Lower bounds from smaller clusters, for d d p̄ μ⁻

Four point charges move in continuous three-dimensional space, with H = Σ pᵢ²/2mᵢ + Σᵢ<ⱼ qᵢqⱼ/rᵢⱼ and ħ = 1. Particles 1 to 4 are d, d, p̄, μ⁻, with charges +1, +1, −1, −1 and masses 17.75, 17.75, 8.88, 1 in muon masses, so that energies are in muonic hartree. Only Coulomb forces act, and nothing decays. E is the bottom of the spectrum, at zero total momentum, with identical particles symmetric in space. Labels such as 13 name groups of particles. Bound E by splitting H.

Bounds are rounded outwards (lower ones down, upper ones up), with the hydrogen molecules' inverse masses rounded down. Gaps, and percentages of them, come from the printed numbers.

If H is split into pieces, E is at least the sum of their ground energies. An attraction −g/r with kinetic energy νk²/2, where the momentum k is conjugate to the separation, has the ground energy −g²/(2ν). An isolated pair has ν = 1/mᵢ + 1/mⱼ:
attracting pairs | g | ν | energy alone
13, 23 | 1 | 1/17.75 + 1/8.88 | −2.959
14, 24 | 1 | 1/17.75 + 1 | −0.4733

Drop the repulsions (12, 34) and divide each particle's kinetic energy equally among its attractions. Rounded down, the pairs get ν₁₃ = ν₂₃ = 0.08447; ν₁₄ = ν₂₄ = 0.5281, so E ≥ −½[2 × 1/0.08447 + 2 × 1/0.5281] ≥ −13.733. Better, particle 1 gives all to 13; 2 gives all to 23; 3 gives 0.5 to 13 and 0.5 to 23; 4 gives 0.5 to 14 and 0.5 to 24. Then ν₁₃ = ν₂₃ = 0.1126; ν₁₄ = ν₂₄ = 0.5, and E ≥ −½[2 × 1/0.1126 + 2 × 1/0.5] ≥ −10.881.

At zero total momentum p₁ can be eliminated, and any combination Σcₙpₙ with cⱼ − cᵢ = 1 (and c₁ = 0) is conjugate to the separation of i and j. A semidefinite program picks
k₁₃ = 0.614p₂ + p₃ + 0.407p₄, ν₁₃ = 0.1464
k₁₄ = 0.046p₂ + 0.03p₃ + p₄, ν₁₄ = 0.536
k₂₃ = −0.614p₂ + 0.386p₃ − 0.207p₄, ν₂₃ = 0.1464
k₂₄ = −0.046p₂ − 0.015p₃ + 0.954p₄, ν₂₄ = 0.536
To three decimals, Σνk² is 0.113p₂² + 0.169p₃² + 1.054p₄² + 0.113p₂·p₃ + 0.113p₂·p₄ + 0.113p₃·p₄, and twice the kinetic energy is 0.113p₂² + 0.169p₃² + 1.056p₄² + 0.113p₂·p₃ + 0.113p₂·p₄ + 0.113p₃·p₄. Unrounded, the latter minus the former is positive semidefinite. So E ≥ −½[2 × 1/0.1464 + 2 × 1/0.536] ≥ −8.697.

A triple can also keep part of a repulsion. Each takes a positive part of the kinetic form, which fixes its three ν (rounded here, with their shares of the isolated values; the rest of each is spent in triples that lack that pair). Its energy is at least inf (hφ)/φ for its Hamiltonian h and any φ > 0 (Barta). Here log φ is a polynomial of 255 terms in compactified distances, and Bernstein expansions verify the infimum. With optimized shares:
134 (and likewise 234): potential −0.2/r₁₃ − 0.7/r₁₄ + 0.5/r₃₄, with ν₁₃ = 0.03747 (22%), ν₁₄ = 0.40150 (38%), ν₃₄ = 0.27088 (24%). Its pair 14 alone would have −0.6102, and the triple is above −0.6194.
123: potential −0.8/r₁₃ − 0.8/r₂₃ + 0.9/r₁₂, with ν₁₃ = 0.1311 (78%), ν₂₃ = 0.1311 (78%), ν₁₂ = 0.0400 (36%). Its pair 13 alone would have −2.441, and the triple is above −2.4676.
124: potential −0.3/r₁₄ − 0.3/r₂₄ + 0.1/r₁₂, with ν₁₄ = 0.3828 (36%), ν₂₄ = 0.3828 (36%), ν₁₂ < 0.0001. Its pair 14 alone would have −0.1176, and the triple is above −0.2680.
So E ≥ −2 × 0.6194 − 2.4676 − 0.2680 ≥ −3.975.

Alternatively, keep all six forces. At each distance R of its nuclei, a hydrogen molecule's electrons lie above the clamped curve W(R), which includes 1/R and is bounded below separately. Let −ε(s) be the resulting lower bound on the nuclear motion sk²/2 + W, so that ε(0) = 1.1746. Let 3 and 4 play the molecule's electrons, with an inverse mass of at least a = 0.1126, and keep only the relative motion of 1 and 2, whose inverse masses, rounded down, add up to ν = 0.11266. Scaling gives s = ν/a ≥ 1, and E ≥ −ε/a = −1.0118/0.1126 ≥ −8.986. Better, give a share θ of the whole potential to this molecule, with a = 0.1126, and the rest to a second, of opposite charges, in which 1 and 2 play the electrons, with inverse mass b = 0.05407. What is left lets the nuclei vibrate with s = (0.11266 − 2b)/a ≥ 0.04 and (1.1126 − 2a)/b ≥ 16. So E ≥ −1.1181θ²/a − 1.0118(1 − θ)²/b, whose maximum, near θ = 0.653, is at least −6.488. The value ε = 1.0118 isn't set by the well, but is all that is proved about W beyond R = 170.

From above, 200 correlated Gaussians give E ≤ −3.609, in ball arithmetic. Relative to that energy:
pieces | E ≥ | gap | seconds
pairs, equal shares | −13.733 | 281% | –
pairs, tuned shares | −10.881 | 201% | –
pairs, mixed momenta | −8.697 | 141% | 0.02
triples | −3.975 | 10% | 94
one hydrogen molecule | −8.986 | 149% | –
two hydrogen molecules | −6.488 | 80% | –
Thus −3.975 ≤ E ≤ −3.609, from the row for triples. Triples close 93% of the gap that pairs leave.

The rest is uncertified. The triples' own trial energies add up to −3.923, so up to about 14% of their gap comes from bounding them, and the rest from the splitting. With the repulsions dropped, the best triples would give about −8.45. In the Gaussian state the repulsion is 1.99 (12) and 0.850 (34), or 56% of the pairs' gap of 5.088. Each triple's mean in that state exceeds its bound. The last column is the loss, relative to |E|, of the best splitting without that triple and its copies.
triple | mean | excess, over all copies | loss without it
134 (×2) | −0.5116 | 0.2156 | 24%
123 | −2.4181 | 0.0495 | 83%
124 | −0.1687 | 0.0993 | 3.3%

The relaxations' optimal ⟨1/r⟩, beside the Gaussian state's:
pairs | coupling | pairs' optimum | triples' optimum | Gaussians
12 | +1 | dropped | 1.0 | 1.99
13, 23 | −1 | 6.83 | 3.6 | 4.12
14, 24 | −1 | 1.87 | 1.0 | 0.904
34 | +1 | dropped | 0.48 | 0.850